An image state above a dielectric film in a pressing field

A film of thickness d = 20 and permittivity 11/9 lies on a metal, so v = 0.025/z + 0.2475Σ (−0.1)ⁿ⁻¹/(z + 20n) over n ≥ 1. In atomic units H = −½ d²/dz² + V on the continuum z > 0, with a hard wall at 0 and V = −v + 0.0002z. Enclose E, the lowest level.

Bounds are rounded outwards (lower ones down, upper ones up), and coefficients so as to raise the parabola. Gaps and percentages come from the printed numbers.

Near 0, v ≈ 0.025/z + 0.01179, and far out v ≈ 0.25/z − (45/11)/z². Since V ≥ −0.25/z, the Coulomb level with no nodes, n = 1, gives E ≥ −0.25²/(2·1²) = −1/32. V is concave in z², so it lies below the parabola −0.00826 + 0.00001354z² that touches at z = 17. Its frequency is ω = √0.00002708, so E ≤ −0.00826 + 1.5ω ≤ −0.00045.

The positive function ψ = z (z + 33)^(6.27) exp(−0.219z) has
  Hψ/ψ = V − 0.0239805 + 0.029/z + 1.56313/(z + 33) − 16.52145/(z + 33)².
Interval arithmetic shows that this exceeds −0.002 everywhere, so by Barta's theorem E does too.
Some values, each from the unrounded v:
z | z·v | V | parabola | Hψ/ψ
0.5 | 0.0308 | −0.0614 | −0.00826 | 0.00456
2 | 0.0464 | −0.0228 | −0.00821 | −0.00110
4 | 0.0641 | −0.0152 | −0.00804 | −0.00179
8 | 0.0919 | −0.00988 | −0.00739 | −0.00194
10 | 0.103 | −0.00829 | −0.00691 | −0.00195
20 | 0.141 | −0.00305 | −0.00284 | −0.00197
40 | 0.179 | 0.00354 | 0.0134 | −0.00141
80 | 0.208 | 0.0134 | 0.0784 | 0.00232

Temple's E ≥ ⟨H⟩ − variance/(ρ − ⟨H⟩) needs a floor ρ under all but one level. Counting nodes in a staircase below V gives ρ = 0.00505. The trial φ = z (1 + 0.105z)exp(−0.13z) has Hφ = z (0.016225 − 0.00088725z)exp(−0.13z) + (V + 0.025/z)φ, so ⟨H⟩ ≈ 0.003864 − 0.008956 + 0.003214 = −0.001878, the first term being kinetic, with variance 7.24e-7. Subtracting 7.24e-7/0.00693 gives E ≥ −0.00199.

Lehmann's and Ritz's bounds from z (1 + (α − 0.025)z)exp(−αz), with a geometric sequence of α chosen afresh in each row. The moments (uncertified) are Ritz's, and the variance is that of the mixture with the highest Temple bound. Gaps are relative to the last ⟨v⟩.
functions | first α | ratio | ⟨z⟩ | ⟨v⟩ | variance | lower | upper | gap/⟨v⟩ | seconds, given the α
1 | 0.13 | – | 16.1 | 0.00896 | 7.2e-7 | −0.00199 | −0.00187 | 0.013 | 0.008
2 | 0.15 | 1.2 | 15.7 | 0.00899 | 8.5e-8 | −0.001926 | −0.001914 | 0.0013 | 0.008
3 | 0.17 | 1.2 | 15.5 | 0.00902 | 2.3e-8 | −0.0019236 | −0.0019214 | 2.4e-4 | 0.01
5 | 0.1 | 1.2 | 15.5 | 0.00902 | 1.5e-9 | −0.001921913 | −0.001921854 | 6.5e-6 | 0.01
8 | 0.09 | 1.2 | 15.5 | 0.00902 | 3.2e-12 | −0.00192187167 | −0.00192187124 | 4.8e-8 | 0.02

So −0.00192187167 ≤ E ≤ −0.00192187124. Half of the variance comes from z < 13 with one function, and from z < 52 with 8. Relative to ⟨v⟩, the earlier lower bounds fall short of the best upper one by 325% (Coulomb) and 0.87% (Barta).

Some low levels:
level | parabola | lower | upper
1 | −0.00045 | −0.0019219 | −0.0019218
2 | 0.007091 | 0.0051829 | 0.0051833
3 | 0.012262 | 0.0101137 | 0.0101145
4 | 0.01653 | 0.0141739 | 0.0141782